Bounds on the spin states of a linear bridge between formally t₂g² and t₂g⁴ ions

The cluster has eight orbitals and 10 electrons, with model parameters in eV:
- ion A: orbitals xz, yz and xy at ε = −3, with yz raised by 0.3; U = 6, J = 1
- ligand L: orbitals x and y at ε = 0; no interaction
- ion B: orbitals xz, yz and xy at ε = −13, with yz raised by 0.3; U = 6, J = 1
Each atom has Σ εᵢnᵢ + U Σ nᵢ↑nᵢ↓, plus Kanamori's (U − 5J/2)nᵢnⱼ − 2J Sᵢ·Sⱼ + J(c†ᵢ↑c†ᵢ↓cⱼ↓cⱼ↑ + h.c.) for each pair of its orbitals. The hopping −t Σσ (c†ᵢσ cⱼσ + h.c.) has t = 0.7 for A(xz)–L(x), A(yz)–L(y), B(xz)–L(x) and B(yz)–L(y).

E(S) is this finite model's lowest energy with total spin S, measured from −31.7 eV, the rounded minimum without hopping. Which spin is lowest, and how much of the Hilbert space does a proof need?

Bounds are rounded outwards (lower ones down, upper ones up, after a tiny safety margin that can shift even round values). Unless stated otherwise, differences and percentages come from the printed numbers, and those marked ≤ are rounded up.

Write n(s) for an atom with n electrons and spin s. The atomic multiplets used below are
- A: 1(1/2) at −3; 2(1) at −3 and −2.7; 2(0) at −1; 3(3/2) at 0.3; 3(1/2) at 3.256, 3.3 and 5.344
- L: 0 for any filling
- B: 4(1) at −28.7; 4(0) at −26.7; 5(1/2) at −24.7 and −24.4

Sort the states of spin S into classes by the multiplet on each atom. If a state's parts have lengths xₖ, then ⟨H⟩ ≥ Σ fₖxₖ² − 2Σ τₖₗxₖxₗ, where fₖ is class k's atomic energy and τₖₗ, for l < k, is the norm of the hopping between two classes. So this comparison matrix's lowest eigenvalue bounds E(S) from below. H also conserves the parity of the electron count in each of {A(xz), L(x), B(xz)}, {A(yz), L(y), B(yz)}, A(xy) and B(xy), so each parity sector can have its own matrix, and E(S) is at least the least of their bounds. Numerically a lowest state lies in (even, odd, odd, even) for S = 0, 1 and 2. There the matrix has 117 classes for S = 0, 135 classes for S = 1 and 48 classes for S = 2, of which the table lists the main ones.

class | A L B | f | τ to earlier rows, S = 0 | τ to earlier rows, S = 1 | τ to earlier rows, S = 2 | x² at the bound, S = 0 | true weight
1 | 2(1) 4(0) 4(1) | 0 | – | – | – | 0.882 | 0.885
2 | 2(0) 4(0) 4(1) | 2 | no such state | – | no such state | – | –
3 | 2(1) 4(0) 4(0) | 2 | no such state | – | no such state | – | –
4 | 3(3/2) 3(1/2) 4(1) | 3.3 | 0.808 to 1 | 0.808 to 1 | 0.808 to 1 | 0.045 | 0.045
5 | 1(1/2) 4(0) 5(1/2) | 4 | – | – | no such state | 0.001 | 0.001
6 | 2(1) 3(1/2) 5(1/2) | 4 | 0.700 to 1, 0.857 to 5 | 0.700 to 1, 0.700 to 3, 0.857 to 5 | 0.700 to 1 | 0.028 | 0.028
7 | 2(1) 3(1/2) 5(1/2) | −3 − 24.4 + 31.7 = 4.3 | 0.700 to 1 | 0.700 to 1, 0.700 to 3 | 0.700 to 1 | 0.021 | 0.021
8 | 2(1) 3(1/2) 5(1/2) | −2.7 − 24.7 + 31.7 = 4.3 | 0.857 to 5 | 0.857 to 5 | – | 0.0004 | 0.0002
9 | 3(1/2) 3(1/2) 4(1) | 6.256 | 0.562 to 1 | 0.562 to 1, 0.562 to 2 | 0.562 to 1 | 0.008 | 0.007
10 | 3(1/2) 3(1/2) 4(1) | 6.3 | 0.572 to 1 | 0.572 to 1, 0.990 to 2 | 0.572 to 1 | 0.008 | 0.007
11 | 3(3/2) 2(0) 5(1/2) | 7.3 | no such state | 0.606 to 4, 0.495 to 6, 0.495 to 8 | 0.606 to 4, 0.495 to 6, 0.495 to 8 | – | –
12 | 3(3/2) 2(1) 5(1/2) | 7.3 | 0.700 to 4, 0.808 to 6, 0.808 to 8 | 0.700 to 4, 0.808 to 6, 0.808 to 8 | 0.700 to 4, 0.639 to 6, 0.639 to 8 | 0.002 | 0.002
13 | 3(3/2) 2(0) 5(1/2) | 7.6 | no such state | 0.857 to 4, 0.700 to 7 | 0.857 to 4, 0.700 to 7 | – | –
14 | 3(1/2) 3(1/2) 4(1) | 8.344 | 0.418 to 1 | 0.418 to 1, 0.418 to 2 | 0.418 to 1 | 0.002 | 0.002
the rest | … | … | … | … | … | 0.003 | 0.002

With their entries unrounded, the whole matrices' lowest eigenvalues are at least −0.5420, −0.6259 and −0.5520. Next, keep all states below a cut in f. Alone they give an upper bound. Keeping their coupling to the rest, whose own block is replaced by floors from its comparison matrix, gives a lower bound. For S = 0 the cuts keep 9, 10, 68, 240 and 489 of 1176 states. The last row is a verified diagonalization, and the others took 23 s in all.

method | E(0) | E(1) | E(2)
classes by charge alone | ≥ −0.9116 | ≥ −0.9117 | ≥ −0.7200
classes by multiplet | ≥ −0.8287 | ≥ −1.1914 | ≥ −0.8925
classes by multiplet and parity | ≥ −0.5420 | ≥ −0.6259 | ≥ −0.5520
cut at 1 eV | [−0.542, 0.001] | [−0.626, 0.001] | [−0.552, 0.001]
cut at 3 eV | [−0.542, 0.001] | [−0.626, 0.001] | [−0.552, 0.001]
cut at 6 eV | [−0.542, −0.397] | [−0.576, −0.396] | [−0.550, −0.394]
cut at 10 eV | [−0.5418, −0.5119] | [−0.5415, −0.5133] | [−0.5356, −0.5160]
cut at 16 eV | [−0.5360, −0.5345] | [−0.5349, −0.5335] | [−0.5321, −0.5310]
all states | [−0.53583, −0.53582] | [−0.53465, −0.53464] | [−0.53196, −0.53195]

For S = 0 the multiplet bound in the sector shown misses the last row's upper end by 0.00618 eV, or 1.2% of |E(0)|, which measures the gain from hopping. Making the true state's couplings between classes all negative accounts for 18% of the unrounded slack; that part is interference around loops of classes. Finer classes needn't help: for S = 1 and 2, splitting the charge classes by multiplet lowers the bound. The ground state is a singlet, as the same diagonalization puts the spins not shown at or above 1.610 eV, and the triplet is 1.17 to 1.19 meV higher. Given its upper bound, the rows down to the cut at 16 eV already exclude the other spins shown. Comparing the bounds by multiplet and parity with each other would wrongly favour S = 1. Successive intervals from S = 0 are in the ratio 1 : 2.28, where a Heisenberg coupling gives 1 : 2 and pure double exchange gives equal ones.

With every hopping scaled, the bound by multiplet and parity and a Lanczos vector give these brackets.

factor | E(0) | E(1) | E(2) | width/|E(0)|
0.25 | [−0.03478, −0.03475] | [−0.03511, −0.03474] | [−0.03483, −0.03473] | ≤0.09%
0.5 | [−0.13818, −0.13784] | [−0.1435, −0.1377] | [−0.1390, −0.1376] | 0.25%
1.5 | [−1.201, −1.162] | [−1.598, −1.157] | [−1.234, −1.140] | 3.4%
2 | [−2.136, −1.990] | [−3.128, −1.982] | [−2.173, −1.918] | 7.3%